Ranking 4 shapes of H₈⁷⁺

Shape I: Sites 1–8 are fixed in the xy plane at (0,4), (1,1), (1,3), (2,0), (2,2), (3,1), (3,3) and (4,4), with x in units of 0.7 and y in units of 0.7√3.
Shape II: Sites 1–8 are fixed in the xy plane at (0,1), (1,0), (1,2), (2,1), (3,0), (3,2), (5,0) and (5,2), with x in units of 0.7 and y in units of 0.7√3.
Shape III: Sites 1–8 are fixed in the xy plane at (0,1), (2,1), (3,0), (3,2), (4,1), (4,3), (5,2) and (7,2), with x in units of 0.7 and y in units of 0.7√3.
Shape IV: Sites 1–8 are fixed in the xy plane at (0,1), (2,1), (2,3), (3,2), (4,1), (5,0), (5,2) and (7,2), with x in units of 0.7 and y in units of 0.7√3.
Each site holds a proton. An electron in ℝ³ has H = −½Δ − Σ Zᵢ/rᵢ in atomic units, Zᵢ being the 8 charges and rᵢ its distances to them. How do I, II, III and IV rank by the ground energy E, and by E + U with the nuclear repulsion U?

Bounds are rounded outwards (lower ones down, upper ones up). Differences and the percentage come from the printed bounds.

First, each one's point group, its repulsion, and the upper bound from an atomic orbital exp(−Zᵢrᵢ) on the best site:
I (C₂v): U = 10/1.4 + 5/√5.88 + 5/2.8 + 4/√13.72 + 2/4.2 + 2/√25.48 is in [12.9428, 12.9429]. Site 5 feels the potential 4/1.4 + 1/2.42 + 2/2.8 ≈ 3.98, and gives E ≤ −4.04.
II (C₂v): U = 11/1.4 + 7/√5.88 + 6/2.8 + 4/√13.72 is in [13.9666, 13.9667]. Site 4 feels the potential 5/1.4 + 2/2.42 ≈ 4.40, and gives E ≤ −4.35.
III (C₂h): U = 11/1.4 + 7/√5.88 + 4/2.8 + 5/√13.72 + 1/√25.48 is in [13.7204, 13.7205]. Site 4 feels the potential 4/1.4 + 2/2.42 + 1/2.8 ≈ 4.04, and gives E ≤ −4.09.
IV (C₂h): U = 9/1.4 + 7/√5.88 + 6/2.8 + 4/√13.72 + 1/4.2 + 1/√25.48 is in [12.9742, 12.9743]. Site 4 feels the potential 4/1.4 + 1/2.42 + 2/2.8 ≈ 3.98, and gives E ≤ −4.04.

By Lieb's monotonicity theorem, E can't fall if none of the 28 distances shrinks. No matching of equal nuclei does that for any two of I, II, III and IV.

Write E = −k²/2. Relative to −½Δ + k²/2, each k/rᵢ has the eigenvalue 1/n on the nth shell of Sturmians (hydrogen orbitals with exponent k) about its site. Raising these to 1/(N+1) past shell N can only strengthen the attraction, and dropping them only weaken it, so finite matrices enclose E (Birman–Schwinger). The table has these enclosures, and how many of the 6 pairs they order.
N | I | II | III | IV | by E | by E+U | time
2 | [−6.03, −2.63] | [−6.11, −2.88] | [−6.11, −2.86] | [−6.04, −2.70] | 0 | 0 | 90 ms
4 | [−4.64, −3.84] | [−4.90, −4.30] | [−4.88, −4.20] | [−4.73, −4.03] | 0 | 1 | 90 ms
6 | [−4.49, −4.32] | [−4.801, −4.715] | [−4.77, −4.65] | [−4.62, −4.51] | 5 | 5 | 0.2 s
8 | [−4.461, −4.423] | [−4.789, −4.766] | [−4.752, −4.725] | [−4.605, −4.578] | 6 | 6 | 0.5 s
12 | [−4.4533, −4.4447] | [−4.7838, −4.7773] | [−4.7461, −4.7390] | [−4.5988, −4.5913] | 6 | 6 | 5.5 s

With the best bounds above, the differences in E are III − II in [0.031, 0.045], IV − III in [0.140, 0.155] and I − IV in [0.138, 0.155]. So II < III < IV < I. The widest enclosure is 2.7% of the least difference between II and I, 0.324. The differences in E + U are I − IV in [0.106, 0.123], III − I in [0.476, 0.492] and II − III in [0.201, 0.216]. So IV < I < III < II. IV beats I although its nuclei repel more.